Relaxation rate of a facilitated spin chain with a softened constraint

In equilibrium the sites of an infinite chain independently hold 0 or 1, with probabilities 1/5 and 4/5. Site i is redrawn at rate 1 if at least one of the sets {i − 1}, {i + 1, i + 2}, {i + 1, i + 3} and {i + 2, i + 3} holds only 1's, and at rate 1/10 otherwise. Bound the generator's gap Δ.

All bounds are rounded outwards (lower ones down, upper ones up). The percentage width comes from the printed bounds, as does the percentage after “at least”, which is rounded down.

Minus the generator is H = Σhᵢ, where hᵢ = g(1 − average over site i), and the rate g depends on the context, which is written with a dot for that site. Comparison with independent sites gives Δ ≥ 1/10.

On 2 free sites (in parentheses) between fixed ones, the nonzero blocks of H are
0(00,01,10,11)000 (and 1 more with this spectrum): [[8,−4,−4,0], [−1,5,0,−4], [−1,0,41,−40], [0,−1,−10,11]]/50, characteristic polynomial x(10x − 1)(500x² − 600x + 91), eigenvalues 0, 1/10, (30 − √445)/50, (30 + √445)/50
0(00,01,10,11)010 (and 1 more with this spectrum): [[8,−4,−4,0], [−1,41,0,−40], [−1,0,41,−40], [0,−10,−10,20]]/50, characteristic polynomial x(50x − 41)(50x² − 69x + 10), eigenvalues 0, 0.165, 41/50, 1.22
0(00,01,10,11)011 (and 5 more with this spectrum): [[44,−40,−4,0], [−10,50,0,−40], [−1,0,41,−40], [0,−10,−10,20]]/50, characteristic polynomial x(x − 1)(50x² − 105x + 46), eigenvalues 0, (21 − √73)/20, 1, (21 + √73)/20
0(00,01,10,11)110 (and 5 more with this spectrum): [[8,−4,−4,0], [−1,5,0,−4], [−1,0,5,−4], [0,−1,−1,2]]/5, eigenvalues 0, 1 (×2), 2

On 3 free sites, the slowest blocks of H are
0(000,001,010,011,100,101,110,111)000 (and 1 more with this spectrum): [[12,−4,−4,0,−4,0,0,0], [−1,9,0,−4,0,−4,0,0], [−1,0,45,−40,0,0,−4,0], [0,−1,−10,51,0,0,0,−40], [−1,0,0,0,45,−4,−40,0], [0,−1,0,0,−1,42,0,−40], [0,0,−1,0,−10,0,51,−40], [0,0,0,−10,0,−10,−10,30]]/50, eigenvalues 0, 0.164, 0.255, (48 − √373)/50, 0.679, …
0(000,001,010,011,100,101,110,111)010: [[12,−4,−4,0,−4,0,0,0], [−1,45,0,−40,0,−4,0,0], [−1,0,45,−40,0,0,−4,0], [0,−10,−10,60,0,0,0,−40], [−1,0,0,0,45,−4,−40,0], [0,−1,0,0,−1,42,0,−40], [0,0,−1,0,−10,0,51,−40], [0,0,0,−10,0,−10,−10,30]]/50, eigenvalues 0, 0.234, 0.515, 0.673, 0.897, …
0(000,001,010,011,100,101,110,111)100: [[12,−4,−4,0,−4,0,0,0], [−1,81,0,−40,0,−40,0,0], [−1,0,81,−40,0,0,−40,0], [0,−10,−10,60,0,0,0,−40], [−1,0,0,0,45,−4,−40,0], [0,−10,0,0,−1,51,0,−40], [0,0,−10,0,−10,0,60,−40], [0,0,0,−10,0,−10,−10,30]]/50, eigenvalues 0, 0.237, 0.645, 0.958, 1.04, …

Upper bounds. A test function Σₓe^(ikx)uₓ gives Δ ≤ f/S, its Dirichlet form over its variance, per site. Below, [w] is 1 where the string w occurs and 0 elsewhere. For u = [0] at k = 0, f sums probability × rate × |change|² over one direction of each move that contributes: (1→0)11 64/125 × 1/5 × 1; 0(1→0)00 4/625 × 1/50 × 1; 0(1→0)010 16/3125 × 1/50 × 1; 0(1→0)011 64/3125 × 1/5 × 1; 0(1→0)100 16/3125 × 1/50 × 1; 0(1→0)101 64/3125 × 1/5 × 1; 1(1→0)0 16/125 × 1/5 × 1; 1(1→0)10 64/625 × 1/5 × 1. S is the Fourier sum of the covariances at all distances, and both come from unrounded values. The best few distinct bounds from each length of string, with k the best multiple of π/2 or π/3 for each u:
u | mean | covariance at distance 0, 1, … | k | S | f | Δ ≤
[0] | 1/5 | 4/25 | 0 | 4/25 | 0.157 | 0.982
[01] | 4/25 | 84/625, −16/625 | π | 116/625 | 642/3125 | 321/290
[11] | 16/25 | 144/625, 64/625 | 0 | 272/625 | 0.460 | 1.06
[101] | 16/125 | 0.112, −256/15625, 64/15625 | π | 0.153 | 0.157 | 1.03
[111] | 64/125 | 0.250, 0.147, 0.0655 | 0 | 2112/3125 | 11968/15625 | 17/15
[1111] | 256/625 | 0.242, 0.160, 0.0944, 0.0419 | 0 | 0.834 | 1.01 | 1.22
[11111] | 1024/3125 | 0.220, 0.155, 0.102, 0.0604, … | 0 | 0.909 | 1.19 | 1.31
[111111] | 0.262 | 0.193, 0.141, 0.0991, 0.0655, … | 0 | 223678464/244140625 | 313417728/244140625 | 234/167
Optimizing u on 2, 3, 7, 9 sites (2, 4, 64, 256 parameters, 0.6 s) gives Δ ≤ 0.977, 0.970, 0.936, 0.935 at k = 0.

Lower bounds. Let εₘ be the least nonzero level of m consecutive terms with the worst fixed boundary. Terms more than 3 apart commute, so their products are ≥ 0, and ‖h‖ ≤ 1. Squaring the block and adding its translates, as Knabe did, then gives Δ ≥ (mεₘ − 3²)/(m − 3), which no length below makes positive. More flexibly, a semidefinite program makes Σᵢⱼhᵢhⱼ/(m − |i − j|) − γΣhᵢ/m + Y⊗1 − 1⊗Y ≥ 0 on the block, where Y acts on the excited states of m − 1 terms, within each class of strings that they connect. Over all translates Y cancels and only distant products are missing, so H² ≥ γH and Δ ≥ γ.
m | largest matrix | εₘ ≥ | that boundary | unknowns in Y | γ | seconds
4 | 16 | 0.2362 | 0…000 | 448 | 0.535 | 0.2
5 | 32 | 0.3099 | 0…000 | 1920 | 0.692 | 3
6 | 64 | 0.3840 | 0…000 | 7936 | 0.846 | 84
7 | 128 | 0.4542 | 0…000 | – | not run | 0.1
8 | 256 | 0.4850 | 0…000 | – | not run | 0.5

What mattered at m = 5. Each version of that inequality is limited by a worst block state (uncertified), whose products at distance 0, 1, … add up to about the best γ, in units of its energy. With Y = 0 it has 19, 23, 29, 28, 1% of its energy on successive terms (averaged over degenerate states), whereas Y forces equal shares.
version | % of its energy in the leading contexts | products by distance | γ
Y = 0 | 0·000: 27, 0·100: 18, 0·010: 16, 0·001: 14, the rest: 25 | 0.324, −0.026, 0.059, 0.030, 0.006 | 0.392
no products beyond distance 3 | 0·000: 92, 1·000: 5, 0·001: 1, 0·010: <1, the rest: 2 | 0.159, 0.094, 0.141, 0.143 | 0.535
full | 0·000: 92, 1·000: 5, 0·001: 1, 0·010: <1, the rest: 2 | 0.155, 0.096, 0.142, 0.145, 0.154 | 0.692

So 0.846 ≤ Δ ≤ 0.935, a width of 9.5% of the upper bound. The level ε₈ ≤ 0.4851, with <1, 1, 2, 8, 20, 35, 33, 1% of its energy on successive terms (averaged over its degenerate states), lies at least 42% below Δ: the ends put it inside the bulk gap.